Choosing moments to bound the energy of a seven-site cluster with 14 bonds in the attractive Hubbard model

The seven sites have one orbital each, and the 14 bonds are 1–2–…–7, 1–3, 1–6, 1–7, 2–7, 3–7, 4–6, 4–7 and 5–7. The Hamiltonian is H = −t Σ hᵢⱼ + U Σ nᵢ↑nᵢ↓, where hᵢⱼ = Σσ (c†ᵢσ cⱼσ + h.c.) hops along a bond. Here t = −1 and U = −6, so energies are in units of |t|.

E₀ is the lowest energy of this finite lattice model with nine electrons. Which of 11 families of constraints raise a lower bound on it most?

Bounds are rounded outwards (lower ones down, upper ones up), and in the table of candidates, shares between 1.5% and 2% are rounded down. Unless stated otherwise, gaps and percentages come from the printed numbers.

The one-electron levels are −2, −1.525, −1.414, −0.631, 0, 1.414 and 4.156, so nine free electrons leave an open shell, with one in the orbital at 0, at a total of −11.14. With the interaction, the best determinant found gives E₀ ≤ −29.441, and a Lanczos vector of spin 1/2 over 735 determinants gives E₀ ≤ −30.532. Their difference, 1.091, serves as the correlation energy.

A ground state chosen with total Sᶻ = ½ makes the matrix ⟨A†B⟩ positive semidefinite for A, B in any list of operators, and has ⟨A†(Σnᵢ − 9)⟩ = ⟨A†(Sᶻ − ½)⟩ = 0, so the least ⟨H⟩ under these conditions is a lower bound. The first list has 1, cᵢσ, nᵢ, nᵢ↑nᵢ↓, cᵢ↑cᵢ↓, the spins Sᵢ and their adjoints. Averaging over the four permutations of the sites that preserve H leaves 101 unknown moments, and the bound is −35.142, which up to rounding is the free value plus U for four pairs. No state has the optimal moments found. They make site 7 empty, single and double with probabilities p₀ = 0.2559, p₁ = 0.0001 and p₂ = 0.7440, for which Cauchy–Schwarz limits √(⟨h₁₇⟩² + ⟨h₂₇⟩² + ⟨h₃₇⟩² + ⟨h₄₇⟩² + ⟨h₅₇⟩² + ⟨h₆₇⟩²) to √(8p₁)(√p₀ + √p₂) = 0.04, yet they have √(0.758² + 0.611² + 0.758² + 0.758² + 0.611² + 0.758²) = 1.74.

At site 2 the equations of motion are
  [c₂↑, H] = c₁↑ + c₃↑ + c₇↑ − 6n₂↓c₂↑,
  [n₂↓c₂↑, H] = −6n₂↓c₂↑ + (n₂↓c₁↑ − S⁻₂c₁↓ + c†₁↓c₂↑c₂↓) + (n₂↓c₃↑ − S⁻₂c₃↓ + c†₃↓c₂↑c₂↓) + (n₂↓c₇↑ − S⁻₂c₇↓ + c†₇↓c₂↑c₂↓).
They suggest some of these 11 candidates, each taken together with adjoints, spin-rotated images and i ↔ j:
- Hubbard operators: nᵢ↓cᵢ↑ on the 7 sites
- bond hops: c†ᵢσ cⱼσ′ on the 14 bonds
- bond pairs: cᵢσ cⱼσ′ on the 14 bonds
- spin-dressed electrons: Sᶻᵢcⱼ↑ + S⁻ᵢcⱼ↓ on the 14 bonds
- charge-dressed electrons: nᵢcⱼ↑ on the 14 bonds
- pair-dressed holes: c†ⱼ↓cᵢ↑cᵢ↓ on the 14 bonds
- assisted hops: Σσ (nᵢ,−σ − ½)c†ᵢσ cⱼσ on the 14 bonds
- distant charge dressings: nᵢcₖ↑ on the 7 pairs i, k two bonds apart
- distant pair dressings: c†ₖ↓cᵢ↑cᵢ↓ on the 7 pairs i, k two bonds apart
- three-site density matrices: ρ ⪰ 0 on the 25 connected triples
- stationarity conditions: ⟨[H, A†B]⟩ = 0, true of any eigenstate, for A and B of the form cᵢ↑ or nᵢ↓cᵢ↑

Each round tries every candidate left. The table gives the share of the remaining gap that it closes, and the best is kept. A row ends when its family is kept. We stop after six rounds. Figures for sets whose bounds aren't printed use unrounded values.

candidate | round 1 | round 2 | round 3 | round 4 | round 5 | round 6
Hubbard operators | 73%
bond hops | 70% | 15% | 18% | 12% | 3% | 1.7%
bond pairs | 6% | 0% | 5% | 3% | 0% | 0%
spin-dressed electrons | 50% | 14% | 16% | 21% | 27%
charge-dressed electrons | 10% | 30% | 24% | 39%
pair-dressed holes | 0% | 30% | 27%
assisted hops | 44% | <0.1% | 1% | 1% | 0.3% | 1%
distant charge dressings | 0% | 15% | 6% | 9% | 20% | 16%
distant pair dressings | 0% | 12% | 11% | 14% | 19% | 19%
three-site density matrices | 68% | 51%
stationarity conditions | 0% | 0.3% | 4% | 7% | 6% | 6%

round | added | moments | largest block | seconds for the kept set | E₀ ≥ | gap/correlation energy
1 | Hubbard operators | 141 | 8 | 0.09 | −31.761 | 113%
2 | three-site density matrices | 1281 | 9 | 2.5 | −31.132 | 55%
3 | pair-dressed holes | 1401 | 14 | 2.5 | −30.968 | 40%
4 | charge-dressed electrons | 1661 | 21 | 3.5 | −30.798 | 24%
5 | spin-dressed electrons | 2119 | 29 | 8.6 | −30.727 | 18%
6 | distant pair dressings | 2427 | 33 | 14 | −30.690 | 14%

The pair-dressed holes work together with the Hubbard operators: they raise the bound by under 0.001 in round 1, but by 0.369 in round 2. Once the Hubbard operators are in, the gain from bond hops falls from 3.225 to 0.179. Leaving one family out of the final set multiplies its gap by 4.1 (Hubbard operators), 1.61 (three-site density matrices), 2.00 (pair-dressed holes), 1.87 (charge-dressed electrons), 1.37 (spin-dressed electrons) and 1.23 (distant pair dressings).

Here are some uncertified moments of the optima found, beside the symmetry-averaged trial state's. Spin correlations are left out where the energy needn't fix them yet.

moment | round 1 | round 2 | round 6 | trial state
⟨n₁⟩ | 1.224 | 1.243 | 1.216 | 1.185
⟨n₂⟩ | 1.315 | 1.276 | 1.299 | 1.345
⟨n₇⟩ | 1.477 | 1.475 | 1.540 | 1.571
⟨n₁↑n₁↓⟩ | 0.501 | 0.496 | 0.474 | 0.446
⟨n₂↑n₂↓⟩ | 0.551 | 0.530 | 0.537 | 0.558
⟨n₇↑n₇↓⟩ | 0.614 | 0.603 | 0.644 | 0.658
⟨h₁₂⟩ | −0.824 | −0.800 | −0.835 | −0.895
⟨h₁₃⟩ | −0.617 | −0.580 | −0.533 | −0.535
⟨h₁₆⟩ | −0.627 | −0.608 | −0.556 | −0.519
⟨h₁₇⟩ | −0.603 | −0.630 | −0.617 | −0.622
⟨h₂₇⟩ | −0.620 | −0.578 | −0.512 | −0.503
⟨S₁·S₂⟩ | – | −0.031 | −0.034 | −0.039
⟨S₁·S₃⟩ | – | −0.013 | −0.012 | −0.013
⟨S₁·S₆⟩ | – | −0.016 | −0.014 | −0.013
⟨S₁·S₇⟩ | – | −0.016 | −0.021 | −0.023
⟨S₂·S₇⟩ | – | −0.018 | −0.017 | −0.018

With the multipliers checked in interval arithmetic, the families kept give −30.690 ≤ E₀ ≤ −30.532. For other values of U, here is the bracket with the first list and Hubbard operators, and the share of it that one more family closes.

U | −8 | −2 | 1 | 2 | 4 | 8 | 16
E₀ ≤ | −37.798 | −17.109 | −8.363 | −5.715 | −0.742 | 8.382 | 25.323
E₀ ≥ | −39.286 | −17.424 | −8.432 | −5.930 | −1.265 | 7.495 | 24.239
bond hops | 11% | 43% | 48% | 42% | 36% | 32% | 27%
bond pairs | 0% | 0% | 0% | 0% | 7% | 12% | 11%
spin-dressed electrons | 11% | 33% | 63% | 66% | 68% | 69% | 69%
charge-dressed electrons | 28% | 49% | 52% | 42% | 31% | 26% | 26%
pair-dressed holes | 28% | 47% | 40% | 32% | 23% | 17% | 13%
assisted hops | 1% | 0% | 0% | 1% | 7% | 16% | 26%
distant charge dressings | 13% | 30% | 24% | 20% | 15% | 13% | 12%
distant pair dressings | 11% | 22% | 18% | 14% | 10% | 7% | 5%
three-site density matrices | 51% | 60% | 48% | 48% | 46% | 48% | 53%
stationarity conditions | 0.4% | 0.1% | 0.1% | 0.3% | 1% | 2% | 3%